Choosing moments to bound the energy of a C₉H₉ radical with one hexagon in the Pariser–Parr–Pople model

The molecule is C₉H₉, with the SMILES [CH2]c1ccc(C=C)cc1. Its nine carbons, numbered in that order, have one π orbital each, and the nine bonds are 1–2–…–7, 8–9, 2–9 and 5–8. The Hamiltonian is H = −t Σ hᵢⱼ + U Σ nᵢ↑nᵢ↓ + Σ Vᵢⱼ(nᵢ − 1)(nⱼ − 1), where hᵢⱼ = Σσ (c†ᵢσ cⱼσ + h.c.) hops along a bond. Here t = 2.4 eV and U = 11.13 eV. The geometry is idealized as flat, with bonds of 1.4 Å, regular rings, radial bonds from the rings and 120° angles in the chains; 8–5–6–7 is trans. The last sum has each pair of atoms once. At r Å apart, Vᵢⱼ is the Mataga–Nishimoto form U/(1 + Ur/14.4) rounded to 0.01 eV, which at the shortest distances gives 5.35 eV at 1.40 Å, 3.87 eV at 2.425 Å and 3.52 eV at 2.80 Å.

E₀ is the lowest energy of this finite lattice model with nine π electrons. Which of 10 families of constraints raise a lower bound on it most?

Bounds are rounded outwards (lower ones down, upper ones up), and in the table of candidates, shares between 1.5% and 2% are rounded down. Unless stated otherwise, gaps and percentages come from the printed numbers.

The Hückel levels are ±5.266, ±3.817, ±2.400, ±1.945 and 0 eV, so nine free electrons leave an open shell, with one in the orbital at 0 eV, at a total of −26.86 eV. With the interaction, the best determinant found gives E₀ ≤ −14.543 eV, and a Lanczos vector of spin 1/2 over 15,876 determinants gives E₀ ≤ −16.328 eV. Their difference, 1.785 eV, serves as the correlation energy.

A ground state chosen with total Sᶻ = ½ makes the matrix ⟨A†B⟩ positive semidefinite for A, B in any list of operators, and has ⟨A†(Σnᵢ − 9)⟩ = ⟨A†(Sᶻ − ½)⟩ = 0, so the least ⟨H⟩ under these conditions is a lower bound. The first list has 1, cᵢσ, nᵢ, nᵢ↑nᵢ↓, cᵢ↑cᵢ↓, the spins Sᵢ and their adjoints. Averaging over particle–hole conjugation leaves 306 unknown moments, and the bound is −26.856 eV, which up to rounding is no better than dropping the interaction. No state has the optimal moments found. They make atom 6 empty, single and double with probabilities p₀ = 0.000, p₁ = 1.000 and p₂ = 0.000, for which Cauchy–Schwarz limits √(⟨h₅₆⟩² + ⟨h₆₇⟩²) to √(8p₁)(√p₀ + √p₂) = 0.00, yet they have √(0.892² + 1.753²) = 1.97.

At atom 2 the equations of motion are
  [c₂↑, H] = −2.4c₁↑ − 2.4c₃↑ − 2.4c₉↑ + 11.13n₂↓c₂↑ + φc₂↑,
  [n₂↓c₂↑, H] = 11.13n₂↓c₂↑ + φn₂↓c₂↑ − 2.4(n₂↓c₁↑ − S⁻₂c₁↓ + c†₁↓c₂↑c₂↓) − 2.4(n₂↓c₃↑ − S⁻₂c₃↓ + c†₃↓c₂↑c₂↓) − 2.4(n₂↓c₉↑ − S⁻₂c₉↓ + c†₉↓c₂↑c₂↓),
where φ = 5.35(n₁ − 1) + 5.35(n₃ − 1) + 5.35(n₉ − 1) + 3.87(n₄ − 1) + … is the potential of the other atoms.
They suggest some of these 10 candidates, each taken together with adjoints, spin-rotated images and i ↔ j:
- Hubbard operators: nᵢ↓cᵢ↑ on the 9 atoms
- bond hops: c†ᵢσ cⱼσ′ on the 9 bonds
- spin-dressed electrons: Sᶻᵢcⱼ↑ + S⁻ᵢcⱼ↓ on the 9 bonds
- charge-dressed electrons: nᵢcⱼ↑ on the 9 bonds
- pair-dressed holes: c†ⱼ↓cᵢ↑cᵢ↓ on the 9 bonds
- exchange operators: Sᵢ·Sⱼ on the 9 bonds
- distant spin dressings: Sᶻᵢcₖ↑ + S⁻ᵢcₖ↓ on the 11 pairs i, k two bonds apart
- distant charge dressings: nᵢcₖ↑ on the 11 pairs i, k two bonds apart
- two-site density matrices: ρ ⪰ 0 on the 9 bonds
- stationarity conditions: ⟨[H, A†B]⟩ = 0, true of any eigenstate, for A and B of the form cᵢ↑ or nᵢ↓cᵢ↑

Each round tries every candidate left. The table gives the share of the remaining gap that it closes, and the best is kept. A row ends when its family is kept, and too large means over 3500 moments. Nothing tried in round 6 reaches 2%, so we stop there. Figures for sets whose bounds aren't printed use unrounded values.

candidate | round 1 | round 2 | round 3 | round 4 | round 5 | round 6
Hubbard operators | 76% | 19% | 31%
bond hops | 86%
spin-dressed electrons | 0% | 23%
charge-dressed electrons | 54% | 1% | 8% | 31%
pair-dressed holes | 43% | 1% | 22% | 22% | 23% | too large
exchange operators | 0% | 0.1% | 2% | 0.2% | 0.1% | 0.1%
distant spin dressings | 0% | 1.7% | 3% | 11% | 18% | too large
distant charge dressings | 5% | 0% | 1.5% | 12% | 25%
two-site density matrices | 36% | 1% | 8% | 8% | 2% | 1%
stationarity conditions | 0% | 1.5% | 1% | 0.2% | 0.1% | 1%

round | added | moments | largest block | seconds for the kept set | E₀ ≥ | gap/correlation energy
1 | bond hops | 770 | 36 | 0.7 | −17.788 | 82%
2 | spin-dressed electrons | 1005 | 36 | 1.0 | −17.455 | 63%
3 | Hubbard operators | 1212 | 36 | 1.6 | −17.107 | 44%
4 | charge-dressed electrons | 1775 | 54 | 4.7 | −16.864 | 30%
5 | distant charge dressings | 2701 | 76 | 15 | −16.729 | 22%

The spin-dressed electrons work together with the bond hops: they raise the bound by under 0.001 eV in round 1, but by 0.333 eV in round 2. Once the bond hops are in, the gain from Hubbard operators falls from 8.039 eV to 0.273 eV. Leaving one family out of the final set multiplies its gap by 1.20 (bond hops), 1.97 (spin-dressed electrons), 2.5 (Hubbard operators), 1.72 (charge-dressed electrons) and 1.34 (distant charge dressings).

Here are some uncertified moments of the optima found, beside the trial state's. Some spin correlations are left out.

moment | round 1 | round 2 | round 5 | trial state
⟨n₁↑n₁↓⟩ | 0.086 | 0.078 | 0.079 | 0.078
⟨n₂↑n₂↓⟩ | 0.150 | 0.154 | 0.171 | 0.177
⟨n₃↑n₃↓⟩ | 0.133 | 0.138 | 0.145 | 0.155
⟨n₄↑n₄↓⟩ | 0.138 | 0.140 | 0.150 | 0.160
⟨n₅↑n₅↓⟩ | 0.147 | 0.152 | 0.166 | 0.172
⟨n₆↑n₆↓⟩ | 0.135 | 0.136 | 0.144 | 0.145
⟨n₇↑n₇↓⟩ | 0.110 | 0.109 | 0.113 | 0.120
⟨h₁₂⟩ | 1.130 | 1.074 | 1.066 | 1.042
⟨h₂₃⟩ | 1.052 | 1.024 | 0.996 | 1.001
⟨h₂₉⟩ | 1.051 | 1.023 | 0.994 | 0.999
⟨h₃₄⟩ | 1.267 | 1.288 | 1.274 | 1.287
⟨h₄₅⟩ | 1.112 | 1.077 | 1.066 | 1.087
⟨h₅₆⟩ | 0.920 | 0.882 | 0.804 | 0.723
⟨h₅₈⟩ | 1.110 | 1.074 | 1.060 | 1.083
⟨S₁·S₂⟩ | – | −0.252 | −0.256 | −0.240
⟨S₂·S₃⟩ | – | −0.187 | −0.196 | −0.186
⟨S₂·S₉⟩ | – | −0.187 | −0.196 | −0.185
⟨S₃·S₄⟩ | – | −0.312 | −0.317 | −0.305
⟨S₄·S₅⟩ | – | −0.208 | −0.227 | −0.217
⟨S₅·S₆⟩ | – | −0.153 | −0.145 | −0.104

With the multipliers checked in interval arithmetic, the families kept give −16.729 ≤ E₀ ≤ −16.328 eV. For the plain Hubbard model on the same graph, in units of t, here is the bracket with the first list and Hubbard operators, and the share of it that one more family closes.

model | Hubbard, U = 1t | Hubbard, U = 2t | Hubbard, U = 4t
E₀ ≤ | −9.189 | −7.528 | −5.154
E₀ ≥ | −9.295 | −7.854 | −5.854
bond hops | 2% | 3% | 3%
spin-dressed electrons | 55% | 57% | 55%
charge-dressed electrons | 34% | 27% | 20%
pair-dressed holes | 21% | 14% | 8%
exchange operators | 0% | 0% | 0%
distant spin dressings | 33% | 30% | 23%
distant charge dressings | 15% | 10% | 4%
two-site density matrices | 0.2% | 1% | 1%
stationarity conditions | 1% | 1% | 0.4%